Bound states of a network with four attractive vertices and three leads

The wires are BE, CD, CF, DG, EH of length 1; AB, AI, BC, FI, GJ of length 2. Half-infinite leads start at G, H and I. A continuous ψ has the energy ∫ψ′² + Σαψ(vertex)², with α = −1 at A, D, G and H; α = 0 at I; α = 2 at B, C, E, F and J. Count the levels λ = −κ² below the continuum, and bound them.

Bounds on λ and κ are rounded outwards (lower ones down, upper ones up), and for the supersolution κ coth κℓ is rounded down and κ/sinh κℓ up. Percentages and factors come from the printed bounds, and are rounded up.

For given vertex values, named after the vertices, the least energy is approached with ψ linear on the wires and nearly constant on the leads:

4B² + 9C²/2 + D² + 4E² + 7F²/2 + G²/2 + I² + 5J²/2 − AB − AI − BC − 2BE − 2CD − 2CF − 2DG − 2EH − FI − GJ
= (5/2)(J − G/5)² + (2/5)(G − 5D/2)² − (3/2)(D + 2C/3)² + (31/6)(C − 3B/31 − 6F/31)² + 4(E − B/4 − H/4)² − (1/4)(H + B)² + (245/62)(B − 31A/245 − 6F/245)² − (31/490)(A + 6F/31 + 245I/31)² + (205/62)(F − 5I/41)² + (201/41)I².

With three negative squares, there are exactly three negative levels.

Cutting every wire at its midpoint lowers all levels, and forcing ψ = 0 at a vertex's neighbours raises the lowest. Either way, each attractive vertex is left at the centre of a star, whose κ solves one equation.

vertex | cut star | pinned star
A | κ[2 tanh(κ)] = 1, κ ≤ 0.772 | unbound: Σ1/ℓ = 1 ≥ 1
D | κ[2 tanh(κ/2)] = 1, κ ≤ 1.044 | unbound: Σ1/ℓ = 2 ≥ 1
G | κ[1 + tanh(κ/2) + tanh(κ)] = 1, κ ≤ 0.562 | unbound: Σ1/ℓ = 3/2 ≥ 1
H | κ[1 + tanh(κ/2)] = 1, κ ≤ 0.739 | unbound: Σ1/ℓ = 1 ≥ 1

So λ₁ ≥ −1.09. No pinned star binds, though the network does.

For given vertex values, the least energy plus κ²∫ψ² is a quadratic form. Its matrix Q has the diagonal α + κ×(leads) + Σκ coth κℓ and the off-diagonals −κ/sinh κℓ. At κ = 0.44, (κ coth κℓ, κ/sinh κℓ) is (1.063, 0.969) for ℓ = 1; (0.622, 0.441) for ℓ = 2. Rounded down and applied to (20, 4, 13, 56, 2, 5, 52, 4, 7, 9), Q gives

A: 0.244×20 − 0.441×(4 + 7) = 0.029
B: 4.307×4 − 0.441×(20 + 13) − 0.969×2 = 0.737
C: 4.748×13 − 0.441×4 − 0.969×(56 + 5) = 0.851
D: 1.126×56 − 0.969×(13 + 52) = 0.071
E: 4.126×2 − 0.969×(4 + 4) = 0.5
F: 3.685×5 − 0.969×13 − 0.441×7 = 2.741
G: 1.125×52 − 0.969×56 − 0.441×9 = 0.267
H: 0.503×4 − 0.969×2 = 0.074
I: 1.684×7 − 0.441×(20 + 5) = 0.763
J: 2.622×9 − 0.441×52 = 0.666

Such a positive vector with no negative row (a supersolution) makes Q positive semidefinite, so λ₁ ≥ −0.1936. In general Q has one negative pivot for each level below −κ². Take the pivots from A to J.

At κ = 0.433 they are 0.238, 3.48, 4.69, 0.923, 3.85, 3.44, 0.082, 0.250, 0.523, 0.072, and at 0.432 the negative one is J's −0.037, so −0.18749 ≤ λ₁ ≤ −0.18662.
At κ = 0.385 they are 0.190, 3.16, 4.63, 0.892, 3.79, 3.39, −0.053, 0.184, 0.076, 0.990, and at 0.384 the negative ones are G's −0.056 and J's −0.48, so −0.14823 ≤ λ₂ ≤ −0.14745.
At κ = 0.235 they are 0.073, 0.889, 4.31, 0.809, 2.85, 3.25, −0.457, −0.085, 0.0098, 2.81, and at 0.234 the negative ones are G's −0.46, H's −0.091 and I's −0.26, so −0.05523 ≤ λ₃ ≤ −0.05475.

Against those upper bounds, κ² of the deepest cut stars overstates the binding energies by at most a factor of 5.9, a factor of 4.1 and a factor of 10.0, and the supersolution, with κ set just above the numerical ground state's, overstates the first by at most 3.8%.